A ring of 23 squares around 1/10 of a flux quantum

· · · A · · ·
· · B C D E ·
· F G H ○ I J
· K L ○ ○ M ·
N O P Q ○ R ·
· S T U V W ·

A flux f = 1/10 threads the hole ○, and the lettered unit squares are field-free, with Neumann walls. Bound the lowest eigenvalue λ₁ of the continuum magnetic Laplacian.

Bounds, including those on the difference between two levels, are rounded outwards (lower ones down, upper ones up). Gaps and that difference come from the printed bounds.

For an upper bound, let ψ have constant modulus, and let its phase change only across the strips from the hole to the outside: D, M, R and V of length 1; IJ, KL and QU of length 2; ACH and FGH of length 3; NOPQ of length 4. They cross at right angles in H and Q, and add like resistors, to Σ1/length = 77/12, so λ₁ ≤ (π/5)²/(23×77/12) ≤ 0.00268.

From below, split ψ into its means on the squares and a remainder, which costs at least π². That gives 1/λ₁ ≤ 1/a + 1/π², where a is the lowest level of the squares' graph Laplacian, with the phase π/5 on UV. Less 0.00153, that matrix has these Gaussian pivots:

square | neighbours | diagonal | pivot
A | C | 0.99847 | 0.998
B | C G | 1.99847 | 1.998
C | A B D H | 3.99847 | 2.497
D | C E | 1.99847 | 1.598
E | D I | 1.99847 | 1.373
F | G K | 1.99847 | 1.998
G | B F H L | 3.99847 | 2.861
H | C G | 1.99847 | 0.885
I | E J M | 2.99847 | 2.211
J | I | 0.99847 | 0.546
K | F L O | 2.99847 | 2.350
L | G K P | 2.99847 | 1.693
M | I R | 1.99847 | 1.156
N | O | 0.99847 | 0.998
O | K N P S | 3.99847 | 2.387
P | L O Q T | 3.99847 | 2.658
Q | P U | 1.99847 | 1.622
R | M W | 1.99847 | 1.126
S | O T | 1.99847 | 1.433
T | P S U | 2.99847 | 1.422
U | Q T V | 2.99847 | 1.092
V | U W | 1.99847 | 1.083
W | R V | 1.99847 | 0.00013

All 23 are positive, so a > 0.00153 and λ₁ ≥ 0.00152. On Crouzeix–Raviart triangles of diameter h:

h | edges | Liu's bound | linear Ritz | gap/Ritz | time
1 | 156 | 0.00167 | 0.00209 | 20% | 50 ms
1/2 | 588 | 0.00177 | 0.00194 | 8.8% | 80 ms
1/4 | 2280 | 0.001819 | 0.001886 | 3.6% | 0.1 s
1/8 | 8976 | 0.001838 | 0.001866 | 1.5% | 0.5 s

Given Liu's bound on a higher level, Lehmann–Goerisch with quartic elements encloses two.

f | graph bound | given | λ₁ | λ₂ | strips' bound
1/16 | 0.000600 | λ₃ ≥ 0.24 | 0.0007251 to 0.0007252 | 0.1622 to 0.1623 | 3π²/28336 ≤ 0.00105
1/10 | 0.00152 | λ₃ ≥ 0.249 | 0.001851 to 0.001852 | 0.1544 to 0.1545 | 12π²/44275 ≤ 0.00268
1/8 | 0.00238 | λ₃ ≥ 0.256 | 0.002886 to 0.002887 | 0.1484 to 0.1485 | 3π²/7084 ≤ 0.00418
1/4 | 0.00933 | λ₃ ≥ 0.298 | 0.01126 to 0.01127 | 0.1163 to 0.1164 | 3π²/1771 ≤ 0.0168
3/8 | 0.0195 | λ₃ ≥ 0.34 | 0.02362 to 0.02363 | 0.08809 to 0.08810 | 27π²/7084 ≤ 0.0377
7/16 | 0.0244 | λ₃ ≥ 0.356 | 0.02945 to 0.02946 | 0.07818 to 0.07819 | 21π²/4048 ≤ 0.0513
1/2 | 0.0266 | λ₃ ≥ 0.362 | 0.03205 to 0.03206 | 0.07420 to 0.07422 | 12π²/1771 ≤ 0.0669

At f = 1/2 they avoid crossing by 0.0421 to 0.0422, and the lower quartic state has these probabilities, in percent and uncertified:

  ·   ·   · 5.0   ·   ·   ·
  ·   · 5.7 4.9 3.1 1.6   ·
  · 6.6 6.1 5.5   ○ 0.7 0.6
  · 6.7 6.4   ○   ○ 0.1   ·
7.1 6.7 6.2 5.4   ○ 0.4   ·
  · 6.6 5.9 4.7 2.7 1.3   ·